Cutting an acyclic C₁₄H₁₆ dication into fragments: lower bounds in the Hubbard model

The neutral parent is C₁₄H₁₆, with the SMILES [CH2]C=CC=CC(=C)C(=C)C(C=C)=C[CH2]. Its 14 carbons, numbered in that order, have one π orbital each, and the 13 bonds are 1–2–…–7, 8–9, 10–11–12, 13–14, 6–8, 8–10 and 10–13. The Hamiltonian is H = −t Σ hᵢⱼ + U Σ nᵢ↑nᵢ↓, where hᵢⱼ = Σσ (c†ᵢσ cⱼσ + h.c.) hops along a bond. Here t = 1 and U = 3, so energies are in units of t.

We bound E₀, the lowest energy of this finite lattice model with 12 π electrons, using interacting pieces of at most six atoms.

Bounds are rounded outwards (lower ones down, upper ones up), unless marked “about”. Gaps and percentages come from the printed numbers.

From above, the best determinant found, which breaks spin symmetry with |n↑ − n↓| up to 0.76, gives −9.141 and a matrix-product state of bond dimension 200 gives E₀ ≤ −10.827, with a hopping energy of −14.5. For a lower bound, put xᵢ = nᵢ − 1 and qᵢ = xᵢ²/2. Since Σxᵢ = −2, the on-site terms equal 3Σqᵢ − 3, and any multiple μ(Σxᵢ + 2) can be subtracted. If H is cut into pieces, E₀ is at least the sum of their lowest eigenvalues, each taken over all electron numbers N and spins S (Anderson's bound).

Start with the bonds. Each term is shared equally among those of the 13 pieces that contain it. Here μ = −1.8, which leaves a constant of 0.6. Like pieces share a row.

piece | how many | N, S | energy ≥
−h₁₂ + 3q₁ + 1.5q₂ + 1.8x₁ + 0.9x₂ | 3 | 2, 0 | −1.232
−h₂₃ + 1.5(q₂ + q₃) + 0.9(x₂ + x₃) | 3 | 2, 0 | −1.387
−h₅₆ + 1.5q₅ + q₆ + 0.9x₅ + 0.6x₆ | 3 | 2, 0 | −1.482
−h₆₇ + q₆ + 3q₇ + 0.6x₆ + 1.8x₇ | 2 | 2, 0 | −1.363
−h₆₈ + q₆ + q₈ + 0.6(x₆ + x₈) | 2 | 2, 0 | −1.562

So E₀ ≥ 0.6 − 3×1.232 − 3×1.387 − 3×1.482 − 2×1.363 − 2×1.562 = −17.553. The pieces' ground states disagree: ⟨q₁₁⟩ is 0.144 in {11, 12} but 0.179 in {10, 11} (the symmetry-averaged trial state has 0.158). Moving a little of a term to the piece where it contributes the higher energy raises the sum.

The next table tunes the shares, then adds a free-electron piece that spans the whole graph (its minimum is −Σ|one-electron levels|), and then lets overlapping pieces trade terms Sᵢ·Sⱼ, xᵢxⱼ and longer hops that cancel in the sum. Each entry has its own tuned μ. A piece that lies inside a larger one is dropped.

pieces | how many | atoms in each | equal | tuned | free piece | trades | gap/hopping energy | seconds
bonds | 13 | 2 | −17.540 | −17.345 | −13.741 | −13.741 | 20% | 2.0
stars (an atom and its neighbours) | 9 | 3–4 | −12.528 | −11.787 | −11.783 | −11.683 | 5.9% | 3.7
connected triples | 15 | 3 | −13.697 | −12.833 | −12.355 | −12.139 | 9.0% | 4.5
connected sets of four | 20 | 4 | −13.400 | −11.552 | −11.551 | −11.429 | 4.2% | 15
bonds with all their neighbours | 8 | 4–6 | −12.672 | −11.361 | −11.361 | −11.163 | 2.3% | 23

For the bonds with all their neighbours, the three steps remove 71%, 0% and 11% of the equal shares' gap. Without the free piece, the tuned bonds do worse than simply dropping U, which gives about −16.43.

Here is a whole certificate on the bonds with all their neighbours, with the shares from the column “tuned” rounded. Here μ = −0.95, which leaves a constant of −1.1. Two pieces are left with no terms. Copies are images under the symmetry (11↔13, 12↔14). A piece's slack is its mean in the symmetry-averaged trial state less its bound.

piece | copies | N, S | energy ≥ | slack
−(h₁₂ + h₂₃) − 0.45h₃₄ + 3(q₁ + q₂) + 2.3q₃ + 0.6q₄ + 0.95(x₁ + x₂) + 0.75x₃ + 0.25x₄ | 1 | 3, 1/2 | −1.961 | 0.054
−0.55h₃₄ − 0.9h₄₅ − 0.3h₅₆ + 0.7q₃ + 2.3q₄ + 2.05q₅ + 0.25q₆ + 0.2x₃ + 0.65x₄ + 0.7x₅ + 0.1x₆ | 1 | 4, 0 | −1.488 | 0.150
−0.1(h₄₅ + h₆₈) − 0.2(h₅₆ + h₆₇) + 0.1q₄ + 0.45q₅ + 0.55q₆ + 0.65q₇ + 0.05q₈ + 0.05x₄ + 0.15(x₅ + x₆) + 0.2x₇ | 1 | 5, 1/2 | −0.458 | 0.033
−0.5h₅₆ − 0.8h₆₇ − 0.9h₆₈ − h₈₉ − 0.6h₈,₁₀ + 0.5q₅ + 2.2q₆ + 2.35q₇ + 2.55q₈ + 3q₉ + 0.4q₁₀ + 0.1x₅ + 0.7x₆ + 0.75x₇ + 0.85x₈ + 0.95x₉ + 0.05x₁₀ | 1 | 5, 1/2 | −2.826 | 0.133
−0.2h₈,₁₀ − 0.75h₁₀,₁₁ − 0.25h₁₀,₁₃ − h₁₁,₁₂ + 0.2q₈ + 1.3q₁₀ + 2.75q₁₁ + 3q₁₂ + 0.25q₁₃ + 0.05x₈ + 0.45x₁₀ + 0.95(x₁₁ + x₁₂) | 2 | 4, 0 | −1.782 | 0.100

So E₀ ≥ −1.1 − 1.961 − 1.488 − 0.458 − 2.826 − 2×1.782 = −11.397. The slacks of all copies add up to 0.570, which is this certificate's gap, and 35% of that lies in the piece on {8, 10, 11, 12, 13} and its image. The best entry in the table of all the cuts gives −11.163 ≤ E₀ ≤ −10.827.